Quantum free energy of a well with a radial quartic term at T = 1/3

With ħ and Boltzmann's constant 1, H = (p_x² + p_y²)/2 + V on the whole plane, and V = (1/2)x² + y² + (x² + y²)². Bound F = −T ln Z, where Z = tr e^(−H/T).

Bounds are rounded outwards (lower ones down, upper ones up), and the gaps between them come from the printed numbers, unless stated otherwise.

Expanded, V = x⁴ + 2x²y² + y⁴ + (1/2)x² + y².

Take a Gaussian state centred at 0 with covariances [2/9, 0; 0, 2/9] in position and [17/15, 0; 0, 17/15] in momentum. By Wick, ⟨x⁴⟩ = 4/27, ⟨x²y²⟩ = 4/81, ⟨y⁴⟩ = 4/27, ⟨x²⟩ = 2/9 and ⟨y²⟩ = 2/9, so ⟨H⟩ = 17/15 + 4/27 + 8/81 + 4/27 + 1/9 + 2/9 = 754/405. The covariances' product has eigenvalues (n + ½)² = 34/135, 34/135, and those Bose occupations give the entropy S = Σ[(n + 1)ln(n + 1) − n ln n] ≈ 0.0270. Any state has ⟨H⟩ − TS ≥ F (Gibbs–Bogoliubov), so F ≤ 1.8528.

Oscillator states |n,m⟩ of frequencies 9/4 and 9/4 have ⟨H⟩ = (8/27)n² + (32/81)nm + (8/27)m² + (1193/648)n + (1337/648)m + 1201/648, whose lowest values are 1.853, 3.991, 4.213, 6.721, 6.745, 7.165. By Peierls's inequality their Boltzmann factors sum to at most Z, so all those with n, m ≤ 17 together give F ≤ 1.8526.

From below, V = (3/2)x² + 2y² − 1/4 + P with P = (x² + y² − 1/2)² ≥ 0. Dropping P lowers every level, and leaves a harmonic well with floor −1/4 and ω² = 3, 4. The floor plus Σ T ln(2 sinh(ω/2T)), about −0.25000 + 0.86417 + 0.99917, gives F ≥ 1.6133.

Golden–Thompson, tr e^(A+B) ≤ tr e^A e^B, puts F above its classical value: Z ≤ (T/2π) ∫e^(−V/T). The first factor is 0.053052, and interval arithmetic puts the integral at most 0.8888, so F ≥ 1.0181.

Jensen's inequality for paths about their centroid (Feynman–Hibbs) smears V with variance 1/(12T) = 1/4 into x⁴ + 2x²y² + y⁴ + (5/2)x² + 3y² + 7/8. The same formula then bounds Z from below, with an integral of at least 0.025689, so F ≤ 2.1994.

Another split, picked for its gap in a larger basis, is V = (9/2)x² + 5y² − 4 + P with P = (x² + y² − 2)². Now keep P, and let Π project on the harmonic well's states of few quanta. The levels of ΠHΠ bound F from above. Replacing P by the smaller PΠ(ΠPΠ)⁻¹ΠP (Bazley–Fox) bounds it from below, and changes only finitely many harmonic levels, so the rest sum exactly. Gaps are relative to the estimated mean energy above V's minimum, Δ ≈ 1.84.
quanta | states | F ≥ | F ≤ | gap/Δ | time
1 | 3 | 1.780 | 1.993 | 12% | <0.01 s
2 | 6 | 1.8361 | 1.8377 | 0.087% | <0.01 s
4 | 15 | 1.83627 | 1.83707 | 0.043% | <0.01 s
6 | 28 | 1.836367 | 1.836386 | 0.0010% | <0.01 s
8 | 45 | 1.8363698 | 1.8363739 | 0.00022% | 0.01 s
12 | 91 | 1.8363701 | 1.8363702 | 5.4×10⁻⁶% | 0.03 s
With 15 states the first levels lie in [1.8372, 1.8381], [3.929, 3.939], [4.132, 4.140], [6.40, 6.44], [6.48, 6.52], [6.88, 6.92]. With the first split, 45 states would leave an unrounded gap of 0.0028% of Δ.

These are the bounds on F over a range of temperatures, with each simple method's parameters chosen anew.
T | harmonic: F ≥ | classical: F ≥ | 91 states | Gaussian: F ≤ | Peierls: F ≤ | Hibbs: F ≤
2/3 | 1.538 | 1.243 | [1.787, 1.788] | 1.810 | 1.808 | 1.855
1/3 | 1.613 | 1.018 | [1.836, 1.837] | 1.853 | 1.853 | 2.200
1/6 | 1.616 | 0.713 | [1.837, 1.838] | 1.854 | 1.852 | 3.725
1/12 | 1.616 | 0.461 | [1.837, 1.838] | 1.854 | 1.852 | 10.153